Counting the levels of AlH¹³⁺ under −32/9 at R = 3

An electron in ℝ³ has H = −½Δ − 13/r_A − 1/r_B in atomic units, with A and B fixed 3 apart. How many states, not counting spin, lie below E = −32/9?

Intervals for energies are rounded outwards (lower ends down, upper ends up). The percentage comes from the printed numbers.

The united atom, of charge 14, has n < 21/4 there, or 1 + 4 + 9 + 16 + 25 = 55 states. The classical phase space holds 44.8. None of this is a proof.

With ξ = (r_A+r_B)/3, η = (r_B−r_A)/3 and axial angular momentum ±m, 2r_Ar_B(H + 32/9) splits into
X = −∂(ξ²−1)∂ + m²/(ξ²−1) + 16(ξ²−1) − 42ξ and Y = −∂(1−η²)∂ + m²/(1−η²) + 16(1−η²) − 36η.
Its positive prefactor keeps the number of negative directions, so each pair of eigenvalues with αᵢ + βⱼ < 0 is one level under −32/9, whose united-atom name has l = j+m and n = i+l+1. On Laguerre and Legendre series X and Y are diagonal plus squares. Dropping all squares gives αᵢ ≥ 8(2i+m+1) − m²/4 − 64.3125 and βⱼ ≥ l(l+1) − 36. Keeping the squares among the first N and L coefficients raises these floors, and setting the other coefficients to zero gives ceilings. That brackets the number of levels at each m:
N | L | m=0 | m=1 | m=2 | m=3 | m=4 | m≥5 | states | time
0 | 0 | 0–43 | 0–31 | 0–23 | 0–14 | 0–9 | 0–6 | 0–209 | 1 ms
2 | 3 | 5–35 | 4–24 | 3–14 | 1–7 | 0–3 | 0–1 | 21–133 | 10 ms
3 | 5 | 9–27 | 6–18 | 3–7 | 3 | 1 | 0 | 35–85 | 20 ms
4 | 7 | 11–19 | 10–11 | 6 | 3 | 1 | 0 | 51–61 | 20 ms
5 | 9 | 15–16 | 10 | 6 | 3 | 1 | 0 | 55–56 | 30 ms
6 | 12 | 15 | 10 | 6 | 3 | 1 | 0 | 55 | 30 ms

Here are the eigenvalues, each certified to a unit in its last place, and the last β with which each α has a negative sum. All of them grow with m, so the first empty m ends the list.
m = 0: α = −40.13, −29.82, −14.82, 3.61, 24.85, 48.58, …; β = −25.09, −4.35, 13.43, 27.50, 36.18, 43.21, …. −40.13 pairs up to 36.18 (1sσ to 5gσ); −29.82 pairs up to 27.50 (2sσ to 5fσ); −14.82 pairs up to 13.43 (3sσ to 5dσ); 3.61 pairs up to −4.35 (4sσ, 5pσ); 24.85 pairs up to −25.09 (5sσ).
m = 1: α = −36.8, −23.4, −6.5, 13.4, 36.0, …; β = −13.9, 5.5, 21.6, 33.9, 43.1, …. −36.8 pairs up to 33.9 (2pπ to 5gπ); −23.4 pairs up to 21.6 (3pπ to 5fπ); −6.5 pairs up to 5.5 (4pπ, 5dπ); 13.4 pairs up to −13.9 (5pπ).
m = 2: α = −32.7, −17.1, 1.6, 23.1, …; β = −2.4, 15.7, 30.5, 42.3, …. −32.7 pairs up to 30.5 (3dδ to 5gδ); −17.1 pairs up to 15.7 (4dδ, 5fδ); 1.6 pairs up to −2.4 (5dδ).
m = 3: α = −28.3, −10.6, 9.7, …; β = 9.6, 26.5, 40.6, …. −28.3 pairs up to 26.5 (4fφ, 5gφ); −10.6 pairs up to 9.6 (5fφ).
m = 4: α = −23.5, −4.1, …; β = 22.1, 38.3, …. −23.5 pairs up to 22.1 (5gγ).
m = 5: α = −18.6, …; β = 35.5, …. No sum is negative.
That makes exactly 15 + 2×(10 + 6 + 3 + 1) = 55 states.

The last level in is 5sσ, in [−3.570, −3.569], and the first out is 6hσ, in [−3.034, −3.033]. Phase space was 19% too low.

At R = 1.5, X's last terms become 4(ξ²−1) − 21ξ, and Y's 4(1−η²) − 18η.
m = 0: α = −26.9, −20.1, −12.6, −2.2, 10.5, 25.3, …; β = −11.5, 0.9, 10.8, 17.6, 24.1, 33.4, …. −26.9 pairs up to 24.1 (1sσ to 5gσ); −20.1 pairs up to 17.6 (2sσ to 5fσ); −12.6 pairs up to 10.8 (3sσ to 5dσ); −2.2 pairs up to 0.9 (4sσ, 5pσ); 10.5 pairs up to −11.5 (5sσ).
m = 1: α = −26.5, −18.0, −8.4, 3.4, 17.2, …; β = −4.5, 6.8, 15.8, 23.8, 33.3, …. −26.5 pairs up to 23.8 (2pπ to 5gπ); −18.0 pairs up to 15.8 (3pπ to 5fπ); −8.4 pairs up to 6.8 (4pπ, 5dπ); 3.4 pairs up to −4.5 (5pπ).
m = 2: α = −25.6, −15.5, −4.3, 8.8, …; β = 2.9, 13.6, 23.0, 33.1, …. −25.6 pairs up to 23.0 (3dδ to 5gδ); −15.5 pairs up to 13.6 (4dδ, 5fδ); −4.3 pairs up to 2.9 (5dδ).
m = 3: α = −24.3, −12.9, −0.3, …; β = 11.2, 22.0, 32.7, …. −24.3 pairs up to 22.0 (4fφ, 5gφ); −12.9 pairs up to 11.2 (5fφ).
m = 4: α = −22.7, −10.2, …; β = 20.6, 32.2, …. −22.7 pairs up to 20.6 (5gγ).
m = 5: α = −21.0, …; β = 31.5, …. No sum is negative.
That makes exactly 15 + 2×(10 + 6 + 3 + 1) = 55 states.

At R = 6, X's last terms become 64(ξ²−1) − 84ξ, and Y's 64(1−η²) − 72η.
m = 0: α = −73.0, −47.5, −17.2, 16.9, 54.4, …; β = −52.8, −15.9, 17.6, 47.0, 71.3, 80.5, …. −73.0 pairs up to 71.3 (1sσ to 5gσ); −47.5 pairs up to 47.0 (2sσ to 5fσ); −17.2 pairs up to −15.9 (3sσ, 4pσ); 16.9 pairs up to −52.8 (4sσ).
m = 1: α = −61.495, −33.380, −1.070, 34.786, …; β = −33.498, 1.779, 33.386, 60.560, 81.263, …. −61.495 pairs up to 60.560 (2pπ to 5gπ); −33.380 pairs up to 1.779 (3pπ, 4dπ); −1.070 pairs up to −33.498 (4pπ).
m = 2: α = −49.7, −19.3, 15.0, …; β = −14.0, 19.6, 49.3, 74.0, …. −49.7 pairs up to 49.3 (3dδ to 5gδ); −19.3 pairs up to −14.0 (4dδ).
m = 3: α = −37.663, −5.064, …; β = 5.777, 37.682, …. −37.663 pairs up to 5.777 (4fφ).
m = 4: α = −25.4, …; β = 25.8, …. No sum is negative.
That makes exactly 12 + 2×(7 + 4 + 1) = 36 states. From R = 3, the list loses 5gγ, 5gφ, 5fφ, 5fδ, 5fπ, 5dδ, 5dπ, 5dσ, 5pπ, 5pσ and 5sσ.